A sum of squares for a compass model in a field on an infinite two-leg ladder

Each site has a spin ½ with Pauli matrices X, Y, Z, and a string is a product of these. H is the sum of h over all shifts of the site numbers by multiples of 2. Enclose the ground-state energy per cell, e₀, for
  (a) h = X₁X₂ + Z₁Z₃ + Z₂Z₄ − X₁ − X₂
  (b) h = −Z₁Z₂ − 2X₁X₃ − 2X₂X₄ − Z₁ − Z₂

Bounds are rounded outwards (lower ones down, upper ones up). Unless stated otherwise, percentages come from the rounded numbers as printed.

(a) Giving each term its own lowest eigenvalue, e₀ ≥ −5. The aim is to write the energy as a constant plus squares A†A, whose means cannot be negative. H is unchanged by shifts. Average the ground state over them, and write ≃ between operators that then have equal means. In A†A, two strings with real coefficients leave a cross term only if they commute, and a relative factor i reverses that. Take
  A₁ = 3 + 7X₃X₄ − 3X₃ − X₄ − 3iZ₂X₃Y₄ − 3iX₃Y₄Z₆
    A₁†A₁ = 86 + 48X₃X₄ − 32X₃ − 48X₄ + 42Z₂Z₄ + 42Z₄Z₆ − 6Z₂X₃Z₄ − 6X₃Z₄Z₆ + 18Z₂Z₆ ≃ 86 + 48X₁X₂ − 32X₁ − 48X₂ + 84Z₂Z₄ − 6Z₂X₃Z₄ − 6X₁Z₂Z₄ + 18Z₂Z₆
  A₂ = 6 + 2Z₁Z₃ + 2X₃X₄ + 3Z₃Z₅ − 3X₃ − iZ₂Y₄ − iY₄Z₆
    A₂†A₂ = 64 + 24Z₁Z₃ + 24X₃X₄ + 36Z₃Z₅ − 36X₃ + 12Z₁Z₅ − 12X₄ + 4Z₂X₃Z₄ + 4X₃Z₄Z₆ + 2Z₂Z₆ ≃ 64 + 60Z₁Z₃ + 24X₁X₂ − 36X₁ + 12Z₁Z₅ − 12X₂ + 4Z₂X₃Z₄ + 4X₁Z₂Z₄ + 2Z₂Z₆
  A₃ = 6 + X₁X₂ + 2Z₂Z₄ − 4X₂ − 3Z₂Z₆
    A₃² = 66 + 12X₁X₂ + 24Z₂Z₄ − 48X₂ − 36Z₂Z₆ − 8X₁ − 12Z₄Z₆ ≃ 66 + 12X₁X₂ + 12Z₂Z₄ − 48X₂ − 36Z₂Z₆ − 8X₁
Let W = 2A₁†A₁ + 3A₂†A₂ + A₃², and compare it with the energy term by term:
operator | coefficient in W | in 180h
X₁X₂ | 2·48 + 3·24 + 12 = 180 | 180
Z₁Z₃ | 3·60 = 180 | 180
Z₂Z₄ | 2·84 + 12 = 180 | 180
X₁ | 2·(−32) + 3·(−36) − 8 = −180 | −180
X₂ | 2·(−48) + 3·(−12) − 48 = −180 | −180
Z₂X₃Z₄ | 2·(−6) + 3·4 = 0 | 0
X₁Z₂Z₄ | 2·(−6) + 3·4 = 0 | 0
Z₂Z₆ | 2·18 + 3·2 − 36 = 6 | 0
Z₁Z₅ | 3·12 = 36 | 0
1 | 2·86 + 3·64 + 66 = 430 | 0
So 180h ≃ W − 430 − 6Z₂Z₆ − 36Z₁Z₅. As ⟨W⟩ ≥ 0 and no string's mean exceeds 1 in size, e₀ ≥ (−430 − 6 − 36)/180 = −118/45 ≥ −2.6223.

For an upper bound, take these blocks side by side (unnormalized, with Z = 1 on ↑), repeated every four sites:
  |↑↑↓⟩ + |↑↓↑⟩ + 7|↑↓↓⟩ − |↓↑↓⟩ + |↓↓↓⟩ on sites 1, 2 and 3, with ⟨X₁⟩ = ⟨X₂⟩ = 12/53, ⟨Z₁⟩ = 49/53, ⟨Z₂⟩ = −49/53, ⟨X₃⟩ = 14/53, ⟨Z₃⟩ = −51/53, ⟨X₁X₂⟩ = −12/53, ⟨Z₁Z₃⟩ = −47/53
  5|↑⟩ + |↓⟩ on site 4, with ⟨X₄⟩ = 5/13, ⟨Z₄⟩ = 12/13
A term's mean is the product of its parts' means in the blocks. The terms of h and of its shift by 2 give e₀ ≤ [−12/53 − 47/53 + (−49/53)·(12/13) − 12/53 − 12/53 + (14/53)·(5/13) + (−51/53)·(49/53) + (12/13)·(−49/53) − 14/53 − 5/13]/2 ≤ −2.3548.

Hence −2.6223 ≤ e₀ ≤ −2.3548, a gap of 11% of the trial energy's depth below the spectrum's mean (at 0). A ring of 12 sites gives −2.440 (uncertified). Of the unrounded lower bound's slack in that ring, in shares rounded to add up, the squares in turn hold 23%, 37%, 19%, and the leftover terms 21%.

(b) Term by term, e₀ ≥ −7. Average as before. Take
  A₁ = 6 − 2Z₁Z₂ − 2X₁X₃ − 2Z₁ − 3X₁X₅
    A₁² = 57 − 24Z₁Z₂ − 24X₁X₃ − 24Z₁ − 36X₁X₅ + 8Z₂ + 12X₃X₅ ≃ 57 − 24Z₁Z₂ − 12X₁X₃ − 24Z₁ − 36X₁X₅ + 8Z₂
  A₂ = 6 − 5X₂X₄ − Z₃Z₄ − 3Z₄
    A₂² = 71 − 60X₂X₄ − 12Z₃Z₄ − 36Z₄ + 6Z₃ ≃ 71 − 60X₂X₄ − 12Z₁Z₂ − 36Z₂ + 6Z₁
  A₃ = 3X₁ − 7X₃ + 3X₅ − 3iY₃ − iY₃Z₄
    A₃†A₃ = 77 − 42X₁X₃ + 18X₁X₅ − 42X₃X₅ − 42Z₃ − 14Z₃Z₄ + 6Z₄ ≃ 77 − 84X₁X₃ + 18X₁X₅ − 42Z₁ − 14Z₁Z₂ + 6Z₂
Let W = A₁² + 3A₂² + 2A₃†A₃:
operator | in W | in 90h
Z₁Z₂ | −24 + 3·(−12) + 2·(−14) = −88 | −90
X₁X₃ | −12 + 2·(−84) = −180 | −180
X₂X₄ | 3·(−60) = −180 | −180
Z₁ | −24 + 3·6 + 2·(−42) = −90 | −90
Z₂ | 8 + 3·(−36) + 2·6 = −88 | −90
X₁X₅ | −36 + 2·18 = 0 | 0
1 | 57 + 3·71 + 2·77 = 424 | 0
So 90h ≃ W − 424 − 2Z₁Z₂ − 2Z₂. Thus e₀ ≥ (−424 − 2 − 2)/90 = −214/45 ≥ −4.7556.

For an upper bound, take the state, repeated every two sites:
  6|↑↑⟩ + 4|↑↓⟩ + 4|↓↑⟩ + 3|↓↓⟩ on sites 1 and 2, with ⟨X₁⟩ = ⟨X₂⟩ = 72/77, ⟨Z₁⟩ = ⟨Z₂⟩ = 27/77, ⟨Z₁Z₂⟩ = 13/77
This gives ⟨h⟩ = −13/77 − 2·(72/77)·(72/77) − 2·(72/77)·(72/77) − 27/77 − 27/77 ≤ −4.3675.

Hence −4.7556 ≤ e₀ ≤ −4.3675, a gap of 8.9% of the trial energy's depth below the spectrum's mean (at 0). A ring of 12 sites gives −4.413. The squares hold 16%, 54%, 21%, and the leftover terms 9%.